Bounds on the magnetization of the site-dependent Hubbard model on a chain with pentagons and five sites per cell at n = 1

Spin-½ electrons move on an infinite one-dimensional lattice with sites A, B, C, D and E in each cell. Each cell's bonds, with the far end's cell offset in brackets, are of four types:
  α: A–C, C–E
  β: B–C
  γ: C–D, D–C(1)
  δ: A–E(1), E–A(1)
Coordination numbers are 3 for A and E, 1 for B, 5 for C, and 2 for D.

  H = −Σ_bonds t T_ij + Σ_sites U d_i,

with T_ij = Σ_σ (c†_iσ c_jσ + h.c.), n_i = n_i↑ + n_i↓ and d_i = n_i↑ n_i↓. Here t = 1; U = 0 on A and E; U = 6 on B, C and D. There is n = 1 electron per site. Let m be twice the total Sᶻ per site, and e(m) the lowest energy per site at that m. How large can m be in a ground state, with and without a field term −b m?

Bounds are rounded outwards (lower ones down, upper ones up), and the lines' intercepts down; a tiny safety margin can shift even round values. Percentages come from the printed numbers, and the percentage of saturation is rounded up.

Lower bounds come from Anderson's argument. In a symmetry-averaged state equivalent terms have equal means, so one cell of H − μ Σ n_i − 2bSᶻ has the same mean as any cluster operator h with the same total coefficient for each type of term. That mean is at least the lowest level of h over all particle numbers, or the sum of these if several clusters share h. The equivalent sites are A ~ E. The coefficients are optimized on the sites A0 B0 C0 D0 (I) and A0 C0 D0 E1 (II), and then on A0 C0 D0 B1 C1 E1 A2, there with T_ij and S_i·S_j allowed on further pairs (S_i the spin at i), in 4 s a point. Sites are named by position, so B1 is site B of cell 1. Upper bounds are from matrix-product states of bond dimension up to 56. The gap between the two is given relative to the energy 0.942 that the lowest trial state gains over uncorrelated sites, filled at random so as to minimize just the on-site terms. These have energy 0.

At m = 1/5, with sites numbered from 1 as listed, the coefficients on four sites, at μ = 1.31 and b = 0.25, round to
  h on I = −0.7 T_13 − T_23 − 1.51 T_34 + 6 d_2 + 4.03 d_3 + 4.59 d_4 − 0.07 n_1 − 1.31 n_2 − 0.78 n_3 − 0.81 n_4 + 0.06 Sᶻ_1 − 0.5 Sᶻ_2 − 0.18 Sᶻ_3 − 0.09 Sᶻ_4.
  h on II = −1.3 T_12 − 0.49 T_23 − 2 T_14 + 1.97 d_2 + 1.41 d_3 − 1.45 n_1 − 1.1 n_4 − 0.53 n_2 − 0.5 n_3 − 0.54 Sᶻ_1 − 0.52 Sᶻ_4 − 0.32 Sᶻ_2 − 0.41 Sᶻ_3.
With 0, 1, 2, … electrons the lowest levels are about 0.00, −2.90, −4.72, −5.379, −5.375, −5.18, −1.85, 2.90, 8.68 on I; 0.00, −3.86, −7.20, −8.36, −8.762, −8.763, −7.75, −6.25, −3.78 on II. The proved minima give e ≥ [−5.3795 − 8.7632 + 1.31 × 5 + 0.25]/5 ≥ −1.469. A separate certificate, not shown, has less rounded coefficients, and its own minima over all particle numbers give −1.468.

At m = 13/15, the coefficients on four sites, at μ = 0.56 and b = 2.83, round to
  h on I = −T_23 + 6 d_2 − 0.02 d_3 − 0.56 n_2 − 0.08 n_3 − 5.66 Sᶻ_2 − 0.44 Sᶻ_3.
  h on II = −2 T_12 − 2 T_23 − 2 T_14 + 6.02 d_2 + 6 d_3 − 1.03 n_1 − 0.09 n_4 − 0.48 n_2 − 0.56 n_3 − 7.49 Sᶻ_1 − 3.83 Sᶻ_4 − 5.22 Sᶻ_2 − 5.66 Sᶻ_3.
The levels are about 0.00, −3.685, −3.690, −3.691, −3.691, −3.691, −3.691, −3.691, 4.70 on I; 0.00, −7.00, −11.51, −13.08, −13.260, −13.259, −9.55, −2.79, 7.70 on II. The proved minima give e ≥ [−3.6910 − 13.2601 + 0.56 × 5 + 2.83 × 13/3]/5 ≥ −0.378. A separate certificate with less rounded coefficients gives −0.377.

The table's other lower bounds, including all those on 7 sites, come from separate certificates that are not shown. Unless stated otherwise, what follows uses the better lower bound in each row. Full polarization is m = 1. Each certificate holds at every m, as a line of slope b below e(m).
m | lower bound, 4 sites | lower bound, 7 sites | upper bound | gap | the better bound's line
0 | −1.470 | −1.207 | −0.942 | 28% | −1.207
1/5 | −1.468 | −1.188 | −0.936 | 27% | −1.249 + 0.301m
2/5 | −1.344 | −1.117 | −0.916 | 21% | −1.293 + 0.439m
3/5 | −1.131 | −0.915 | −0.803 | 12% | −1.907 + 1.653m
4/5 | −0.566 | −0.516 | −0.454 | 6.6% | −2.577 + 2.576m
13/15 | −0.377 | −0.344 | −0.314 | 3.2% | −2.577 + 2.576m
The fully polarized state is a single product state, with e(1) = 0 exactly.

Without a field, no line may lie above a trial energy at the ground state's m. Here the state with m = 0 reaches −0.942, so m ≤ (−0.942 + 1.907)/1.653 ≤ 0.59. That is 59% of saturation at most. By convexity and spin reversal e(0) is the minimum, so full polarization costs at least 0.000 + 0.942 = 0.942 and at most 0.000 + 1.207 = 1.207 per site. To beat the state with m = 13/15, saturation needs b ≥ (0.000 + 0.314)/(2/15) ≥ 2.355.

In a field, m minimizes e − bm. A line a + sm and a trial value Φ of e − bm then require a + (s − b)m ≤ Φ.
  At b = 0.5 the state with m = 2/5 reaches −1.116, so m ≤ (−1.116 + 1.907)/(1.653 − 0.5) ≤ 0.69.
  At b = 1 the state with m = 3/5 reaches −1.403, so m ≥ (−1.403 + 1.249)/(0.301 − 1) ≥ 0.22 and m ≤ (−1.403 + 2.577)/(2.576 − 1) ≤ 0.75.
  At b = 1.5 the state with m = 3/5 reaches −1.703, so m ≥ (−1.703 + 1.293)/(0.439 − 1.5) ≥ 0.38 and m ≤ (−1.703 + 2.577)/(2.576 − 1.5) ≤ 0.82.
  At b = 2.1 the state with m = 4/5 reaches −2.134, so m ≥ (−2.134 + 1.907)/(1.653 − 2.1) ≥ 0.50 and m ≤ (−2.134 + 2.577)/(2.576 − 2.1) ≤ 0.94.

Convexity also brackets the field that holds a given m between chords (lower limits under 0.01 are left out):
  m = 1/5: b ≤ (−0.803 + 1.188)/0.4 ≤ 0.97
  m = 2/5: b ≤ (−0.803 + 1.117)/0.2 ≤ 1.57
  m = 3/5: b ≥ (−0.915 + 0.936)/0.4 ≥ 0.05 and b ≤ (−0.314 + 0.915)/(4/15) ≤ 2.26
  m = 4/5: b ≥ (−0.516 + 0.803)/0.2 ≥ 1.43 and b ≤ (0.000 + 0.516)/0.2 ≤ 2.58
  m = 13/15: b ≥ (−0.344 + 0.803)/(4/15) ≥ 1.72 and b ≤ (0.000 + 0.344)/(2/15) ≤ 2.58